How a Zeeman field on C2 polarizes the rest of [CH₂CHCHNH₂]⁺

C₃H₆N⁺ is the planar all-trans zigzag CH₂–CH–CH–NH₂, numbered 1 to 4 in that order. Its chain bonds lie in the yz plane at ±30° to +y, with the even atoms towards +z, and all its angles are 120°. It has C1–C2 = 1.36, C2–C3 = 1.43, C3–N4 = 1.30, C–H = 1.09 and N–H = 1.01 Å. Ĥ is the Coulomb Hamiltonian of 4 π electrons (26 more are frozen) in 4 orbitals: π₁² π₂² of Hartree–Fock (RHF) in cc-pVDZ, and the 2 virtual π combinations closest to the STO-3G space. Its rounded integrals define a finite-basis problem, not the continuum one. Energies are in Eh, with totals counted from E(RHF) = −171.312 Eh. The Fock levels are π₁ −0.753 (60% on N4), π₂ −0.582 (48% on C2), π₃ −0.067 (43% on C3) and π₄ 0.141 (42% on C2). Percentages are uncertified weights of orbitals on atoms and, below, of vectors in excitations i → a of the RHF determinant (only the largest are listed).

ψ is the lowest of 20 ¹A′ states (in Cs), with energy E₀. Let O_b be the π spin S_z on atom b, in Löwdin-orthogonalized projections of the valence STO-3G functions. Adding −εO_a to Ĥ, where a is C2, changes ⟨O_b⟩ by εR_b to first order. Bound R_b, first when b is N4. Bounds are rounded outwards. Widths are taken from the printed bounds; other table entries, intermediate steps and diagnostics use unrounded values.

As an exception, the self-response's ratio to the uncoupled one comes from the printed numbers. Its range is rounded outwards.

R_b = 2⟨f|K⁻¹|g⟩, where K = Ĥ − E₀, and f and g are O_aψ and O_bψ, both triplets. An untimed diagonalization, then verified, supplies ψ and the gap in K ⪰ Δ for each symmetry in which f has a part:
symmetry | states | lowest state | Δ | f consists of | ‖f‖ | ‖g‖ | ⟨f, g⟩
³A′ | 15 | 84% π₂ → π₃ | 0.181 | 75% π₂ → π₄ and 12% π₁ → π₄ | 0.3958 | 0.3462 | 0.0051

For any x and y, with residuals r = f − Kx and s = g − Ky, J = ⟨f, y⟩ + ⟨x, s⟩ is off by ⟨r|K⁻¹|s⟩. As ‖2K⁻¹ − 1/Δ‖ ≤ 1/Δ, R_b lies in 2J + (⟨r, s⟩ ± ‖r‖‖s‖)/Δ (Barnsley–Robinson). With x = y = 0 this is (0.005065 ± 0.3958×0.3462)/0.181 ≈ [−0.73, 0.79]. Taking x = f/ω, with f's mean excitation energy ω = 0.298, and y likewise, gives 0.0835 + (0.008985 ± 0.1462×0.08658)/0.181 ≈ [0.06, 0.21]. Later rows make J stationary in larger spaces: the span of O_cψ over all atoms c, or excitations of the determinant. Widths are relative to the uncertified R_b = 0.152.
x and y | dimension | ms | 2J | centre shift | ± | R_b | relative width | R_a
x = y = 0 | 0 | 0.5 | 0 | 0.028 | 0.757 | [−0.73, 0.79] | 1000% | [0.00, 1.74]
x ∝ f, y ∝ g | 1 | 0.4 | 0.084 | 0.05 | 0.07 | [0.06, 0.21] | 99% | [1.05, 1.29]
span of all O_cψ | 3 | 0.7 | 0.1516 | 0.0004 | 0.012 | [0.140, 0.165] | 16% | [1.195, 1.214]
singles | 4 | 0.5 | 0.127 | 0.073 | 0.31 | [−0.11, 0.52] | 414% | [1.07, 1.71]
up to doubles | 11 | 0.5 | 0.119 | 0.094 | 0.286 | [−0.08, 0.50] | 382% | [1.10, 1.72]

The 3 vectors made from the correlated ψ give an interval 23 times narrower than the 11 excitations of the determinant.

For all atoms, beside the uncertified sum over uncoupled RHF orbitals:
b | bonds from C2 | ⟨f, g⟩ | uncoupled | x ∝ f, y ∝ g | span of all O_cψ | first of all the trial spaces to fix the sign
C2 | 0 | 0.1567 | 0.340 | [1.05, 1.29] | [1.195, 1.214] | x ∝ f, y ∝ g
C1 | 1 | −0.1363 | −0.285 | [−1.34, −1.14] | [−1.272, −1.249] | x ∝ f, y ∝ g
C3 | 1 | −0.0255 | −0.049 | [−0.20, −0.01] | [−0.114, −0.079] | x ∝ f, y ∝ g
N4 | 2 | 0.0051 | −0.006 | [0.06, 0.21] | [0.140, 0.165] | x ∝ f, y ∝ g

The signs provably alternate with the number of bonds. The uncoupled estimate has the wrong sign at N4. By the best bounds on R_a, the self-response is 3.51 to 3.58 times the uncoupled one.